Sharing the kinetic energy among the terms of the potential 0.5 ln r + 0.25r^(3/2) + r³

In the continuum in three dimensions, H = −∇² + V(r) (ħ = 1, mass ½), with V(r) = 0.5 ln r + 0.25r^(3/2) + r³. Bound the lowest level E for ℓ = 1, ℓ = 3 and ℓ = 5 by splitting H into three one-term problems. Errors, in brackets, are relative to the kinetic energy.

Bounds are rounded outwards (lower ones down, upper ones up), and the scaled levels ε are rounded down. Errors come from the printed numbers.

Give each term a share x of T = −∇². The lowest level of a sum is at least the sum of the lowest levels, which by scaling are 0.5[ε − ½ ln(0.5/x)] for 0.5 ln r, 0.25^(4/7) x^(3/7) ε for 0.25r^(3/2) and x^(3/5) ε for r³. Each ε is the level for coefficients of unit size. It depends on λ, where the centrifugal term is (λ² − ¼)/r². Validated node counts bound ε from below. The best shares make ⟨T⟩ equal in the pieces' own ground states. Next, λ²/r² can have its own shares y, so that a piece's kinetic part is proportional to x(−d²/dr² − 1/(4r²)) + yλ²/r², and its own λ is λ√(y/x). The best y make the pieces agree on ⟨1/r²⟩ too. Moments are uncertified, as is a piece's slack, which is its energy in the true state minus its lowest level. Errors are measured from the middle of the true level's interval.

For ℓ = 1, λ = 1.5, and the true level has 6.61621 < E < 6.61622, ⟨T⟩ ≈ 3.93 and ⟨1/r²⟩ ≈ 1.02. With ε = 1.64114, 4.25082 and 6.19185, equal shares give 0.719 + 1.202 + 3.203, or E ≥ 5.12 (38%), and ⟨T⟩ ≈ 0.750, 1.55 and 5.77. Shares 0.0637, 0.0652 and 0.8711 give 0.3055 + 0.5974 + 5.6998, or E ≥ 6.602 (0.36%), with ⟨T⟩ ≈ 3.92, 3.93 and 3.93, and ⟨1/r²⟩ ≈ 1.18, 1.07 and 1.01. With both kinds of share:
term | x | y | own λ | ε | level | ⟨1/r²⟩ | share of slack
0.5 ln r | 0.038 | 0.082 | 2.2035 | 1.91658 | 0.31403 | 1.02 | 73%
0.25r^(3/2) | 0.056 | 0.0717 | 1.6973 | 4.54352 | 0.59823 | 1.02 | 19%
r³ | 0.906 | 0.8463 | 1.4497 | 6.04838 | 5.70054 | 1.02 | 8%
This sums to E ≥ 6.6128 (0.087%), so y removes 76% of the error. The radial function r exp(−½(r/b)²) has ⟨H⟩ ≈ 2.5/b² + 0.175789 + 0.5 ln b + 0.479421b^(3/2) + 4.51352b³. At b = 0.797 that is 3.93571 + 0.06234 + 0.34112 + 2.28502, so E ≤ 6.6242 (0.20%). The radial function r exp(−½(r/b)^2.2) has ⟨H⟩ ≈ 3.023014/b² + 0.132985 + 0.5 ln b + 0.417818b^(3/2) + 3.375027b³. At b = 0.877 that is 3.93044 + 0.06736 + 0.34315 + 2.27654, so E ≤ 6.6175 (0.033%).

For ℓ = 3, λ = 3.5, and the true level has 13.013921 < E < 13.013922, ⟨T⟩ ≈ 7.62 and ⟨1/r²⟩ ≈ 0.475. With ε = 2.28414, 7.10007 and 12.2734, equal shares give 1.041 + 2.008 + 6.349, or E ≥ 9.39 (48%), and ⟨T⟩ ≈ 0.750, 2.58 and 11.4. Shares 0.0328, 0.0501 and 0.9171 give 0.461025 + 0.891284 + 11.652387, or E ≥ 13.0046 (0.12%), with ⟨T⟩ ≈ 7.62, 7.62 and 7.62, and ⟨1/r²⟩ ≈ 0.517, 0.491 and 0.473. With both kinds of share:
term | x | y | own λ | ε | level | ⟨1/r²⟩
0.5 ln r | 0.016 | 0.0379 | 5.3868 | 2.65423 | 0.46661 | 0.476
0.25r^(3/2) | 0.04 | 0.0534 | 4.0440 | 7.83959 | 0.89360 | 0.475
r³ | 0.944 | 0.9087 | 3.4339 | 12.0625 | 11.65254 | 0.475
This sums to E ≥ 13.0127 (0.016%), so y removes 87% of the error. The radial function r³ exp(−½(r/b)^2.2) has ⟨H⟩ ≈ 5.691701/b² + 0.291271 + 0.5 ln b + 0.636455b^(3/2) + 7.225917b³. At b = 0.864 that is 7.624557 + 0.218180 + 0.511138 + 4.660518, so E ≤ 13.01440 (0.0063%).

For ℓ = 5, λ = 5.5, and the true level has 19.879519 < E < 19.879520, ⟨T⟩ ≈ 11.7 and ⟨1/r²⟩ ≈ 0.321. With ε = 2.67263, 9.76623 and 18.9161, equal shares give 1.23 + 2.76 + 9.78, or E ≥ 13.7 (53%), and ⟨T⟩ ≈ 0.750, 3.55 and 17.6. Shares 0.0215, 0.0417 and 0.9368 give 0.54968 + 1.13324 + 18.18946, or E ≥ 19.8723 (0.062%), with ⟨T⟩ ≈ 11.6, 11.6 and 11.6, and ⟨1/r²⟩ ≈ 0.340, 0.329 and 0.320. With both kinds of share:
term | x | y | own λ | ε | level | ⟨1/r²⟩
0.5 ln r | 0.01 | 0.0237 | 8.4671 | 3.06313 | 0.553559 | 0.322
0.25r^(3/2) | 0.032 | 0.0437 | 6.4273 | 10.9601 | 1.135351 | 0.321
r³ | 0.958 | 0.9326 | 5.4266 | 18.6643 | 18.189929 | 0.321
This sums to E ≥ 19.87883 (0.0059%), so y removes 90% of the error. The radial function r⁵ exp(−½(r/b)^2.2) has ⟨H⟩ ≈ 8.471673/b² + 0.383977 + 0.5 ln b + 0.824317b^(3/2) + 11.734104b³. At b = 0.853 that is 11.643167 + 0.304479 + 0.649408 + 7.282777, so E ≤ 19.87984 (0.0027%).